A particle in a convex triangle

The vertices are A(0, 0), B(7, 2) and C(1, 3). Bound the lowest eigenvalue λ of the continuum −∇² with hard walls.

Bounds are rounded outwards (lower ones down, upper ones up), and mean energies are rounded up. Gaps come from the printed bounds.

Each side has a linear function d that vanishes on it, and a point's distance from it is d/|∇d|.

side | function | length | value at (3/2, 3/2) | length/distance
AB | d₁ = 7y − 2x | √53 | 15/2 | 106/15
BC | d₂ = 19 − x − 6y | √37 | 17/2 | 74/17
CA | d₃ = 3x − y | √10 | 3 | 10/3

The area is S = 9.5, the perimeter P = 16.525, and the last column adds up to Q = 14.753. As d₁ + d₂ + d₃ = 19, the inradius is R ≤ 19/(√53 + √37 + √10) ≤ 1.150. With j = 2.4048255… the first zero of J₀, the classical inequalities for convex regions give:

name | inequality | bound
Hersch | λ ≥ (π/2R)² | 1.865
Makai | λ ≥ (πP/4S)² | 1.866
Faber–Krahn | λ ≥ πj²/S | 1.912
Pólya–Szegő | λ ≤ j²Q/2S | 4.491
Pólya | λ ≤ (πP/2S)² | 7.466

Next, |∇ψ|² = (1/13)(2∂xψ − 3∂yψ)² + (1/13)(3∂xψ + 2∂yψ)². The longest chords in these directions are (19/25)×(2, −3) (between C and (63/25, 18/25)) and (19/15)×(3, 2) (between A and (19/5, 38/15)). On a chord t×v, the squared derivative along v costs at least π²/t², so λ ≥ π²(625/4693 + 225/4693) ≥ 1.787.

Barta's bound is the infimum of −∇²φ/φ for a positive φ. With φ = d₁ d₂^0.9 d₃^0.8 that ratio is

3.33/d₂² + 1.6/d₃² + 72/(d₁d₂) + 20.8/(d₁d₃) − 4.32/(d₂d₃).

Exact Bernstein coefficients on 22 triangles show it to be at least 1.9. At (1.8, 1.9), where d = (9.7, 5.8, 3.5), it is 1.909. This bound is below Faber–Krahn's.

Crouzeix–Raviart elements prove λ₂ ≥ 5.26, so Temple's bound is mean − variance/(5.26 − mean). The trial states are d₁d₂d₃ times a polynomial. The mean energy and variance below belong to the polynomial that is best for Temple, and Rayleigh's upper bound has its own.

degree | terms | mean | variance | Temple | Rayleigh | gap/Rayleigh | time
0 | 1 | 3.879 | 12.5 | no bound | 3.879 | – | 4 ms
1 | 3 | 3.225 | 3.282 | 1.612 | 3.200 | 50% | 5 ms
2 | 6 | 3.2194 | 1.266 | 2.598 | 3.114 | 17% | 6 ms
4 | 15 | 3.0383 | 0.088 | 2.998 | 3.026 | 0.93% | 10 ms
6 | 28 | 3.0226 | 0.0047 | 3.0204 | 3.0223 | 0.063% | 20 ms
8 | 45 | 3.02239 | 0.0019 | 3.02154 | 3.02222 | 0.023% | 20 ms

Lehmann–Goerisch with 406 quintic finite-element functions gives 3.022216 ≤ λ ≤ 3.022217. At C, with 99.0°, ψ grows as r^1.82, but these polynomials as r².